Second-order bounds on the spatial extent of AsP

AsP has a bond of 2.00 Å, with z pointing from As to P. Ĥ is the Coulomb Hamiltonian of 10 electrons (38 more are frozen) in 8 orbitals: 10σ² 11σ² 12σ² 5π⁴ of Hartree–Fock (RHF) in cc-pVTZ, and the 3 virtual combinations closest to the STO-3G space. Its rounded integrals define a finite-basis problem, not the continuum one. Energies are in Eh, with totals counted from E(RHF) = −2574.988 Eh. The Fock levels are 10σ −0.879 (52% on As), 11σ −0.607 (51% on P), 12σ −0.392 (51% on As), 5π −0.355 (51% on As), 6π 0.094 (51% on P) and 13σ 0.406 (52% on P). Percentages are uncertified weights of orbitals on atoms and, below, of vectors in excitations i → a of the RHF determinant (only the largest are listed).

ψ is the lowest of 328 ¹A₁ states (in C₂v), and A is the spatial extent, Σr² over the 10 active electrons, about the centre of nuclear charge (in a₀²). Operators are projected on these states. Enclose ⟨A⟩ in ψ with a width quadratic in the error of the trial states φ: configuration interaction truncated by excitation rank. A sharp floor under the second level may be used. Bounds are rounded outwards. Widths are taken from the printed bounds; other table entries, intermediate steps and diagnostics use unrounded values.

As exceptions, shares of the width and ratios quoted in the text come from the printed numbers. The bound s on the sine of φ's angle to ψ is rounded up.

The one-electron matrix of A has the rounded eigenvalues 3.34, 6.09, 7.46 (×2), 10.03, 11.41 (×2), 17.99. Filling the unrounded ones from either end with 5 pairs gives A₋ = 68.7 ≤ A ≤ A₊ = 116.6. The second ¹A₁ level (95% 5π → 6π), rounded down, is β = 0.123. A verified Cholesky factorization of Ĥ − β plus a rank-one term proves that only ψ lies below it (this step needs the whole matrix, and is not timed below). Let E and a be the means in φ, r = (Ĥ − E)φ, σ = ‖r‖ and f = (A − a)φ. By Temple and Eckart, the sine of φ's angle to ψ is at most s = σ/√(σ² + (β − E)²).

For x ⊥ φ, subtracting [Ĥ, |x⟩⟨φ| − |φ⟩⟨x|] from A leaves ⟨A⟩ unchanged since ψ is an eigenstate (the hypervirial theorem). In φ, the mean becomes a′ = a − 2⟨r, x⟩ and the spread ρ = ‖f − Kx‖, where K is Ĥ − E projected off φ. Splitting ψ along and across φ then puts ⟨A⟩ between a′ ∓ 2sρ + s²(A∓ − a′ ∓ 2σ‖x‖), and solving Kx ≈ f removes the term linear in s.

CISDTQ has E = −0.0878 and σ = 0.02221, so s = 0.02221/√(0.02221² + 0.2108²) ≈ 0.105. It has a = 98.089, ‖f‖ = 6.011 and ⟨r, f⟩ = 0.000724. On f, K has mean 0.66752 and root mean square 0.68350, so the best multiple is x = (0.66752/0.68350²) f = 1.43 f, with ρ = 6.011×√(1 − (0.66752/0.68350)²) ≈ 1.29. With x minimizing ρ among m vectors f, Kf, …:
m | ms | ρ | ‖x‖ | a′ | 2sρ | lower | upper
0 | – | 6.01 | 0 | 98.089 | 1.26 | 96.5 | 99.6
1 | 2 | 1.29 | 8.59 | 98.087 | 0.271 | 97.4 | 98.6
2 | 6 | 0.764 | 9.15 | 98.081 | 0.160 | 97.59 | 98.45
4 | 10 | 0.294 | 9.69 | 98.082 | 0.0617 | 97.69 | 98.36
8 | 15 | 0.0160 | 9.90 | 98.082 | 0.00336 | 97.75 | 98.30
16 | 22 | 5.90×10⁻⁵ | 9.90 | 98.082 | 1.24×10⁻⁵ | 97.75 | 98.30

At m = 8 the bounds are 98.082 − 0.00336 − 0.0110×(29.38 + 0.44) and 98.082 + 0.00336 + 0.0110×(18.52 + 0.44). The two terms in ρ are then 1.2% of the width, against 81% at m = 0. The last x is 42% 11σ → 13σ, 36% 5π → 6π and 5.6% 12σ → 13σ, and its largest contributions to a′ − a are −0.0029 (12σ 5π⁴ → 6π⁴ 13σ), −0.0019 (12σ² 5π³ → 6π³ 13σ²) and −0.0017 (12σ² 5π⁴ → 6π⁴ 13σ²).

Diagonalization gives 98.08, from which these errors are counted. Each row uses the first m within 15% of its best width (before clipping to A's range), and the last column divides its width by 0.287, the distance from RHF's 98.369 to the uncertified true 98.082 (A₋ or A₊ marks a bound no better than that):
φ | dimension | σ | s | error of a | of the last a′ | width at m = 0 | m used | lower | upper | relative width
RHF | 1 | 0.306 | 0.928 | 0.29 | 0.12 | 48 | 1 | A₋ | A₊ | 170
CISD | 44 | 0.113 | 0.487 | 0.086 | 0.015 | 24 | 4 | 90 | 104 | 49
CISDT | 127 | 0.103 | 0.452 | 0.040 | 0.013 | 22 | 4 | 91 | 103 | 42
CISDTQ | 251 | 0.0222 | 0.105 | 0.0074 | 0.00046 | 3.1 | 8 | 97.75 | 98.30 | 1.9
CISDTQ5 | 309 | 0.0160 | 0.0758 | 0.0012 | 0.00026 | 2.1 | 8 | 97.90 | 98.20 | 1.0

From CISD to CISDTQ5, s falls 6.4-fold, the plain width 11-fold and the corrected one 47-fold. The RHF value, 98.369, is first excluded by CISDTQ, and CISDTQ5 proves that correlation in this space lowers ⟨A⟩ by 0.16 to 0.47 a₀². Of the uncertified shift, −0.287, changes of occupation (chiefly 11σ −0.013, 12σ −0.023, 5π −0.152, 6π +0.167 and 13σ +0.029) supply −0.193. The other −0.094 is off-diagonal, A_pq times the density matrix, with its largest terms from 11σ–13σ (2×3.46×(−0.0218) ≈ −0.15) and 10σ–12σ (2×4.02×0.00650 ≈ 0.052).

Changing As–P from 2.00 Å, with new orbitals, CISDTQ5 gives:
As–P | RHF | range | s | m | ρ | a′ | lower | upper
1.70 Å | 85.83 | [63.6, 101.3] | 0.031 | 8 | 0.0062 | 85.702 | 85.681 | 85.717
2.30 Å | 112.5 | [75.1, 134] | 0.17 | 4 | 0.37 | 111.9 | 110.7 | 112.7
2.70 Å | 133.73 | [85.6, 160.4] | 0.34 | 4 | 0.56 | 132.5 | 126.6 | 136.3
3.20 Å | 164.4 | [101, 203] | 0.54 | 2 | 2.3 | 162 | 140 | 178

So ⟨A⟩ rises at each step from 1.70 Å to 3.20 Å.